Slowest relaxation of a stirred mixture of 3 species

N particles react by
2A ⇌ 2C, k = 3 forward, 27 back
A + B ⇌ A + C, k = 3 forward, 3 back
A + B ⇌ B + C, k = 1 forward, 3 back
A + C ⇌ 2B, k = 2 forward, 6 back
2B ⇌ B + C, k = 2 forward, 2 back
B + C ⇌ 2C, k = 1 forward, 1 back
at rates k·nn′/N, or k·n(n − 1)/N for like reactants. Bound the master equation's least nonzero decay rate Δ, over all compositions, as N → ∞.

All bounds are rounded outwards (lower ones down, upper ones up). The percentage width comes from the printed bounds.

Write dp/dt = −Hp/N. Detailed balance holds at A:B:C = 3:1:1, so H is similar to a sum of positive terms hᵢⱼ, one for each pair of particles. Two particles: H = [[6,0,0,0,0,−54], [0,4,−3,0,−3,0], [0,−3,5,−12,0,0], [0,0,−2,16,−2,0], [0,−1,0,−4,6,−2], [−6,0,0,0,−1,56]] on AA,AB,AC,BB,BC,CC. So a pair term has norm at most 61.839.

Upper bounds. The fractions obey a′ = −6a² − ab − 2ac + 6b² + 3bc + 54c², b′ = −3ab + 7ac − 14b² + bc + c², c′ = 6a² + 4ab − 5ac + 8b² − 4bc − 55c². Near an equilibrium, linear observables are eigenfunctions up to an error of order 1/√N, so each nonzero eigenvalue x of the linearized dynamics is at least Δ. Its matrix is minus the Jacobian. For example, by composition A:B:C,
3:1:1 has [[39,−12,−105], [−4,36,−24], [−35,−24,129]]/5, x(5x² − 204x + 1356) = 0, so Δ ≤ (102 − 2√906)/5 ≤ 8.3601.

Lower bounds. H² sums products of pair terms that coincide (≥ 0), share one particle (T) or are disjoint (R ≥ 0). If T + tR ≥ κH for n particles and some fixed t, averaging over the n-subsets of N particles gives T + tR(n − 3)/(N − 3) ≥ κH(N − 2)/(n − 2). For large N the left side is at most H², so Δ ≥ κ/(n − 2). For n = 3, κ is the least generalized eigenvalue away from the zero mode. On the class of connected states on which H acts:
AAA,AAB,AAC,ABB,ABC,ACC,BBB,BBC,BCC,CCC: H = [[18,0,0,0,0,−54,0,0,0,0], [0,14,−6,0,−3,0,0,0,−54,0], [0,−6,16,−12,0,0,0,0,0,−162], [0,0,−4,24,−5,0,0,−6,0,0], [0,−2,0,−10,15,−8,−36,0,−6,0], [−18,0,0,0,−4,66,0,−12,0,0], [0,0,0,0,−2,0,48,−4,0,0], [0,0,0,−2,0,−4,−12,28,−6,0], [0,−6,0,0,−1,0,0,−6,68,−6], [0,0,−6,0,0,0,0,0,−2,168]], T = [[216,0,0,0,162,−1188,0,648,0,0], [0,146,−126,54,−3,18,108,216,−1062,1296], [0,−126,836,−228,45,0,0,72,540,−19764], [0,18,−76,342,−124,60,108,−252,60,648], [108,−2,30,−248,256,−470,−1512,222,−330,18], [−396,6,0,60,−235,1830,288,−876,30,0], [0,4,0,12,−84,32,1560,−216,32,0], [72,24,8,−84,37,−292,−648,542,−364,24], [0,−118,60,20,−55,10,96,−364,1442,−1044], [0,48,−732,72,1,0,0,8,−348,18822]], κ = −12.01
That proves nothing.

Lower bounds on Δ as n grows. Knabe's version uses only the n-particle gap ε and the pair term's norm, and the other columns are κ/(n − 2):
n | largest matrix | gap ε of H ≥ | Knabe (ε − 61.839)/(n − 2) | t = 0 | t = 1 | t = 100 | seconds
3 | 10 | 2.445 | none | fails (≈ −12) | fails (≈ −12) | fails (≈ −12) | 0.01
4 | 15 | 6.405 | none | fails (≈ −6.8) | fails (≈ −4.7) | 7.61 | 0.02
5 | 21 | 11.96 | none | fails (≈ −4.2) | fails (≈ −1.0) | 8.21 | 0.02
7 | 36 | 27.48 | none | fails (≈ −1.4) | 2.84 | 8.301 | 0.03
10 | 66 | 61.68 | none | 0.299 | 6.16 | 8.328 | 0.05
15 | 136 | 112 | 3.85 | 1.34 | 7.13 | 8.341 | 0.1
25 | 351 | 195.8 | 5.82 | 2.04 | 7.68 | 8.3501 | 0.7

So 8.3501 ≤ Δ ≤ 8.3601, a width of 0.12% of the upper bound. A worst state (uncertified) at n = 25, t = 100 has mean composition 59:22:19%, against 60:20:20% for the best equilibrium above.